Quantum Max Cut on a graph with 10 vertices and 14 edges

On 10 qubits, hᵢⱼ = (1 − SWAPᵢⱼ)/2 projects on a singlet. Bound the top eigenvalue λ of Σ hᵢⱼ over the 14 edges 1–2, 1–5, 2–3, 2–8, 3–4, 3–7, 4–5, 5–6, 6–7, 7–8, 7–10, 8–9, 8–10, 9–10.

Bounds are rounded outwards (lower ones down, upper ones up). Percentages come from the printed bounds, and the share of λ that the matching achieves is rounded down.

Any state's score bounds λ from below. A maximum cut, {1,3,4,6,8,10} | {2,5,7,9}, misses 3–4, 8–10, and scores 12/2 as a product state. Singlets on the matching 1–2, 3–4, 5–6, 7–10, 8–9 leave 1/4 on the other edges, and score 5 + 9/4 = 7.25.

From above, a star of d edges has Σh ≤ (d+1)/2, so the positive parts of 2⟨h⟩ − 1 form a fractional matching. Its dual, yᵢ + yⱼ ≥ 1 with y = 1/2 on every vertex, gives λ ≤ (14 + 5)/2 = 9.5.

Squares of Hermitian operators are nonnegative, and expand by h² = h and {hᵢⱼ, hᵢₖ} = (hᵢⱼ + hᵢₖ − hⱼₖ)/2.
  (5 − 3(h₁,₂ + h₂,₈) − h₂,₃)² = 25 − 15(h₁,₂ + h₂,₈) − 6h₂,₃ − 1.5(h₁,₃ + h₃,₈) − 4.5h₁,₈, weight 12
  (8 − 3h₂,₃ − 6h₃,₄ − 2h₃,₇)² = 64 − 27h₂,₃ − 45h₃,₄ − 19h₃,₇ − 9h₂,₄ − 3h₂,₇ − 6h₄,₇, weight 4
  (2 − (h₁,₅ + h₄,₅ + h₅,₆))² = 4 − 2(h₁,₅ + h₄,₅ + h₅,₆) − 0.5(h₁,₄ + h₁,₆ + h₄,₆), weight 90
  (9 − 2h₃,₇ − 4(h₆,₇ + h₇,₈ + h₇,₁₀))² = 81 − 20h₃,₇ − 36(h₆,₇ + h₇,₈ + h₇,₁₀) − 4(h₃,₆ + h₃,₈ + h₃,₁₀) − 8(h₆,₈ + h₆,₁₀ + h₈,₁₀), weight 5
  (3 − 2(h₈,₉ + h₈,₁₀ + h₉,₁₀))² = 9 − 6(h₈,₉ + h₈,₁₀ + h₉,₁₀), weight 30
The weighted sum is ≥ 0, with constant 12×25 + 4×64 + 90×4 + 5×81 + 30×9 = 1591. Dropping non-edges, each coefficient of −h should reach 180:
  1–2: 12×15 = 180
  1–5: 90×2 = 180
  2–3: 12×6 + 4×27 = 180
  2–8: 12×15 = 180
  3–4: 4×45 = 180
  3–7: 4×19 + 5×20 = 176, short by 4
  4–5: 90×2 = 180
  5–6: 90×2 = 180
  6–7: 5×36 = 180
  7–8: 5×36 = 180
  7–10: 5×36 = 180
  8–9: 30×6 = 180
  8–10: 5×8 + 30×6 = 220
  9–10: 30×6 = 180
Since h ≤ 1, λ ≤ (1591 + 4)/180 < 8.8612.

Diagonalization certifies 8.16756 ≤ λ ≤ 8.16757. Measured from the lower end, the stars are 16% off and these squares 8.5%. At level k of a hierarchy, a semidefinite program finds the best sum of squares of degree-k polynomials in Paulis or swaps:
  Pauli level 1 (45 moments): λ ≤ 11.4927, 41% off
  swap level 1 (675 moments, 0.1 s): λ ≤ 8.3522, 2.3% off
  Pauli level 2 (675 moments, 0.3 s): λ ≤ 8.2130, 0.56% off
  swap level 1 plus products of two edges (2080 moments, 5 s): λ ≤ 8.16757, <0.001% off

Uncertified ⟨h⟩ at swap level 1 (in brackets, the top eigenstate): 0.68 (0.71) on 1–2, 0.65 (0.67) on 1–5, 0.52 (0.45) on 2–3, 0.69 (0.66) on 2–8, 0.80 (0.92) on 3–4, 0.50 (0.44) on 3–7, 0.47 (0.25) on 4–5, 0.72 (0.77) on 5–6, 0.60 (0.59) on 6–7, 0.60 (0.64) on 7–8, 0.63 (0.61) on 7–10, 0.61 (0.58) on 8–9, 0.07 (0.05) on 8–10, 0.81 (0.84) on 9–10. Summed before rounding, the relaxation puts 3.121 on 1–2, 1–5, 2–3, 3–4, 4–5, whose top eigenvalue is ≈ 3.118. That constraint alone gains almost nothing.

Total spin 5 scores 0. For each lower total spin S, the top eigenvalue, and its bound from swap level 1 with ⟨hS²⟩ = S(S+1)⟨h⟩ imposed:
  S = 4, irrep [9,1], dimension 10 − 1 = 9: 2.949; bound 2.950
  S = 3, irrep [8,2], dimension 45 − 10 = 35: 5.114; bound 5.298
  S = 2, irrep [7,3], dimension 120 − 45 = 75: 6.899; bound 7.126
  S = 1, irrep [6,4], dimension 210 − 120 = 90: 7.927; bound 8.148
  S = 0, irrep [5,5], dimension 252 − 210 = 42: 8.168; bound 8.280
Only S = 0 has a bound reaching λ.

By the printed squares alone, the matching achieves 7.25/8.8612 ≥ 81.8% of λ.